Bound states of a waveguide link with two leads

· · · · · · A · · ·
· · · · · B C D E ·
· F · · · · G H I J
← K L · M N O P · ·
· · Q R S T · ↓ · ·

The lettered columns are 2, 3, 2, 2, 2, 2, 3, 2 and 2 wide, and the rows, from the top, 2, 2, 3, 3 and 2 high. Each arrow continues its row or column to infinity. With hard walls, bound the eigenvalues λₙ of −∇² below the continuum.

Bounds are rounded outwards (lower ones down, upper ones up). Gaps and binding energies come from the printed numbers.

The leads are 3 wide, so the continuum's edge is π²/9 = 1.096623. Hersch's method gives each shared border its own number p, and adds p∫ψ² over that border to the energy on one side and −p∫ψ² on the other, which changes nothing in total. Each piece then separates into intervals with these Robin coefficients at their ends (∞ at walls), and λ₁ is at least the lowest piece's level. The table gives each interval's two coefficients and its ground state, with rounded constants and coordinates measured within the piece, and adds up the exact levels, each rounded down.

piece | x ends: ground state | y ends: ground state | level ≥
A | (∞, ∞): sin(πx/2) | (−1.45, ∞): sinh(1.44(2−y)) | 2.467 − 2.077 = 0.390
B | (∞, −1.45): sinh(1.44x) | (∞, ∞): sin(πy/2) | −2.077 + 2.467 = 0.390
C | (1.45, −0.2): sin(0.423x + 0.28) | (−0.19, 1.45): sin(0.434(2−y) + 0.29) | 0.178 + 0.188 = 0.366
D | (0.2, 0.23): cos(0.359x − 0.51) | (−0.33, ∞): sin(0.488(2−y)) | 0.129 + 0.238 = 0.367
E | (−0.23, ∞): sin(0.603(2−x)) | (−0.49, ∞): sin(0.122(2−y)) | 0.363 + 0.014 = 0.377
F | (∞, ∞): sin(πx/2) | (−1.45, ∞): sinh(1.45(3−y)) | 2.467 − 2.102 = 0.365
G | (∞, −0.23): sin(0.603x) | (−0.1, 0.19): sin(0.100(3−y) + 0.49) | 0.363 + 0.010 = 0.373
H | (0.23, 0.46): cos(0.434x − 0.49) | (0.29, 0.33): cos(0.422y − 0.60) | 0.188 + 0.178 = 0.366
I | (−0.46, 0.91): sinh(0.388(2−x) + 0.45) | (∞, 0.49): sin(0.722y) | −0.151 + 0.521 = 0.370
J | (−0.91, ∞): sinh(0.852(2−x)) | (∞, ∞): sin(πy/3) | −0.726 + 1.096 = 0.370
K | (0.85, −0.63): sinh(0.613x + 0.91) | (∞, 1.45): sin(0.867y) | −0.376 + 0.752 = 0.376
L | (0.63, ∞): sin(0.755(3−x)) | (−0.51, ∞): sinh(0.443(3−y)) | 0.570 − 0.197 = 0.373
M | (∞, −0.46): sin(0.243x) | (0.07, ∞): sin(0.565(3−y)) | 0.059 + 0.318 = 0.377
N | (0.46, −0.51): cosh(0.518x + 1.4) | (0.88, ∞): sin(0.801(3−y)) | −0.268 + 0.641 = 0.373
O | (0.51, −0.22): sin(0.166x + 0.31) | (∞, 0.1): sin(0.580y) | 0.027 + 0.336 = 0.363
P | (0.22, ∞): sin(0.635(3−x)) | (0.85, −0.29): sinh(0.197y + 0.24) | 0.402 − 0.039 = 0.363
Q | (∞, −0.83): sinh(0.818x) | (∞, 0.51): sin(1.02y) | −0.669 + 1.035 = 0.366
R | (0.83, −1.44): cosh(1.44x + 0.66) | (∞, ∞): sin(πy/2) | −2.081 + 2.467 = 0.386
S | (1.44, −0.51): sinh(0.411x + 0.29) | (∞, −0.07): sin(0.738y) | −0.170 + 0.544 = 0.374
T | (0.51, ∞): sin(1.02(2−x)) | (∞, −0.88): sinh(0.815y) | 1.035 − 0.665 = 0.370

The leads at K and P, with p = −0.85, have π²/9 − 0.85² ≥ 0.374. So λ₁ ≥ 0.363.

Cutting off a lead 1.5 widths down with a Robin wall of coefficient κ leaves a tail that costs at least its threshold minus κ². So λₙ is at least the smaller of that and the cut region's n-th level, which finite elements bound by Lehmann–Goerisch. The same functions, with tails that decay at the rate κ, give upper bounds. Binding is the edge minus the upper bound.

n | κ | lower | upper | binding/edge | gap/binding
1 | 0.8323 | 0.403623 | 0.403627 | 63.2% | 0.00058%
2 | 0.6115 | 0.722537 | 0.722553 | 34.1% | 0.0043%
3 | 0.4638 | 0.881337 | 0.881371 | 19.6% | 0.016%
4 | 0.3501 | 0.973917 | 0.973946 | 11.2% | 0.024%
5 | 0.3 | 1.00653 | 1.00657 | 8.21% | 0.044%

Neumann cuts at the arrows' tails leave level 6 at or above 1.324, so exactly five levels lie below the edge. The maps give the trial probabilities in percent (uncertified), with the sign of ψ, or ± where both signs matter.

n = 1, with under 1% in the leads:
 ·  ·  ·  ·  · <1  ·  ·  ·
 ·  ·  ·  · <1  3  9  2  ·
<1  ·  ·  ·  · 12 47  6 <1
<1 <1  · <1  1  7 13  ·  ·
 · <1 <1 <1 <1  ·  ·  ·  ·

n = 2, with 2% in the leads:
  ·   ·   ·   ·   ·  <1   ·   ·   ·
  ·   ·   ·   ·  <1  −1  −9  −3   ·
 <1   ·   ·   ·   ·  ±3 ±13  −8  −1
 <1  <1   ·  +4 +12 +20 +21   ·   ·
  ·  <1  <1  +1  +2   ·   ·   ·   ·

n = 3, with 2% in the leads:
  ·   ·   ·   ·   ·  <1   ·   ·   ·
  ·   ·   ·   ·  <1  <1  +2  +1   ·
 <1   ·   ·   ·   ·  −1  ±4  +3  <1
 <1  <1   · +22 +32  ±2 −10   ·   ·
  ·  <1  <1 +11 +10   ·   ·   ·   ·

n = 4, with 16% in the leads:
  ·   ·   ·   ·   ·  <1   ·   ·   ·
  ·   ·   ·   ·  <1  <1  <1  <1   ·
 +1   ·   ·   ·   ·  <1  <1  <1  <1
+35 +41   ·  <1  <1  <1  <1   ·   ·
  ·  +7  <1  <1  <1   ·   ·   ·   ·

n = 5, with 3% in the leads:
  ·   ·   ·   ·   ·  <1   ·   ·   ·
  ·   ·   ·   ·  −1 −15  ±8  +4   ·
 <1   ·   ·   ·   · −16 ±17 +24  +4
 <1  <1   ·  <1  <1  ±1  +7   ·   ·
  ·  <1  <1  <1  <1   ·   ·   ·   ·